The transverse-field Ising model on a pentagonal bipyramid, at Γ = 1

With Pauli matrices on 7 sites, H = C − Γ Σ Xᵢ and C = Σ J ZᵢZⱼ over 15 bonds:
J = 2 on 1–2, 1–5, 2–3, 3–4, 4–5
J = −1 on 1–6, 1–7, 2–6, 2–7, 3–6, 3–7, 4–6, 4–7, 5–6, 5–7
Bound the lowest energy E₀.

Bounds are rounded outwards (lower ones down, upper ones up), and the values g(b) are rounded down before they are summed. Errors come from the printed bounds.

C is least, −8, in 10 configurations, such as {1,3} down, which frustrates 1–6, 1–7, 3–6, 3–7, 4–5. So −8 − 7×1 = −15 ≤ E₀ ≤ −8. Give each site half of its bonds' energy, of size at most ½Σ|J|. Xᵢ anticommutes with that, so E₀ ≥ −2×√(1² + 2.5²) − 5×√(1² + 3²) ≥ −21.197. That ignores frustration. Sharing out only 0.15C, and bounding the rest by C's minimum, E₀ ≥ −0.85×8 − 2×√(1² + 0.375²) − 5×√(1² + 0.45²) ≥ −14.419.

No off-diagonal element is positive, so E₀ ≥ min Hψ/ψ over configurations, for any ψ > 0 (Barta). Take ψ = r^(C/2) with r = 0.77. If flipping site i raises C by 2bᵢ, then Hψ/ψ = Σ g(bᵢ) with g(b) = −b/2 − 0.77ᵇ, which is at least −3.209 at b = 6, −2.771 at 5, −2.352 at 4, −1.957 at 3, −1.593 at 2, −1.27 at 1, −1 at 0, −0.799 at −1, −0.687 at −2, −0.691 at −3, −0.845 at −4, −1.195 at −5, −1.798 at −6. The worst configuration at each value of C:
C | configurations | down spins of the worst | Hψ/ψ
−8 | 10 | {1,3} | g(6) + 4g(2) + 2g(1) ≥ −12.121
−6 | 20 | {1,3,6} | 3g(4) + g(1) + 2g(0) + g(−1) ≥ −11.125
−4 | 20 | {1,2,4} | 2g(6) + g(2) + 2g(−1) + 2g(−2) ≥ −10.983
0 | 12 | {} | 2g(5) + 5g(−2) ≥ −8.977
2 | 40 | {1,6} | g(4) + g(3) + 2g(0) + g(−3) + 2g(−4) ≥ −8.69
4 | 10 | {1,2,3} | 2g(2) + 2g(−1) + 2g(−2) + g(−6) ≥ −7.956
8 | 10 | {1,2,3,4} | g(6) + 2g(−2) + 2g(−3) + 2g(−6) ≥ −9.561
10 | 4 | {6} | g(5) + 5g(−4) + g(−5) ≥ −8.191
20 | 2 | {1…5} | 2g(−5) + 5g(−6) ≥ −11.38
So Barta's bound is E₀ ≥ −12.121.

The eigenvector certifies −11.11173 ≤ E₀ ≤ −11.11172. It has mean X ≈ 0.71, and weight ≈ 0.44 on the 10 minima of C. Optimized Barta and Rayleigh bounds, with sizes counted after symmetry, and errors from that upper end relative to the 3.11172 that it gains below −8:
  log ψ ∝ C (1 parameter): −12.091 (31%) and −11.052 (1.9%)
  a weight per bond (2 parameters): −12.007 (29%) and −11.064 (1.5%)
  + ZᵢZⱼ at distance 2 (4 parameters): −11.351 (7.7%) and −11.098 (0.44%)
  + any function of each bᵢ (10 parameters): −11.1119 (<0.01%) and −11.1117 (<0.01%)
Minimizing ⟨H⟩ subject only to ⟨O†O⟩ ≥ 0 needs no enumeration. It gives −11.849 (24%; 14 moments) with O spanned by 1 and single Paulis, −11.849 (24%; 25 moments) with bond ZZ too and −11.365 (8.1%; 108 moments, 0.2 s) with all bond strings.

The two simple lower bounds at other fields, each retuned, with wC shared out among the sites and the rest bounded by C's minimum:
Γ | w | anticommutation ≥ | r | Barta ≥ | E₀ ≤
0.25 | 0.05 | −9.62 | 0.62 | −8.71 | −8.22
3 | 0.45 | −27.26 | 0.8791 | −23.94 | −22.99
10 | 1 | −72.82 | 0.955 | −71.17 | −70.69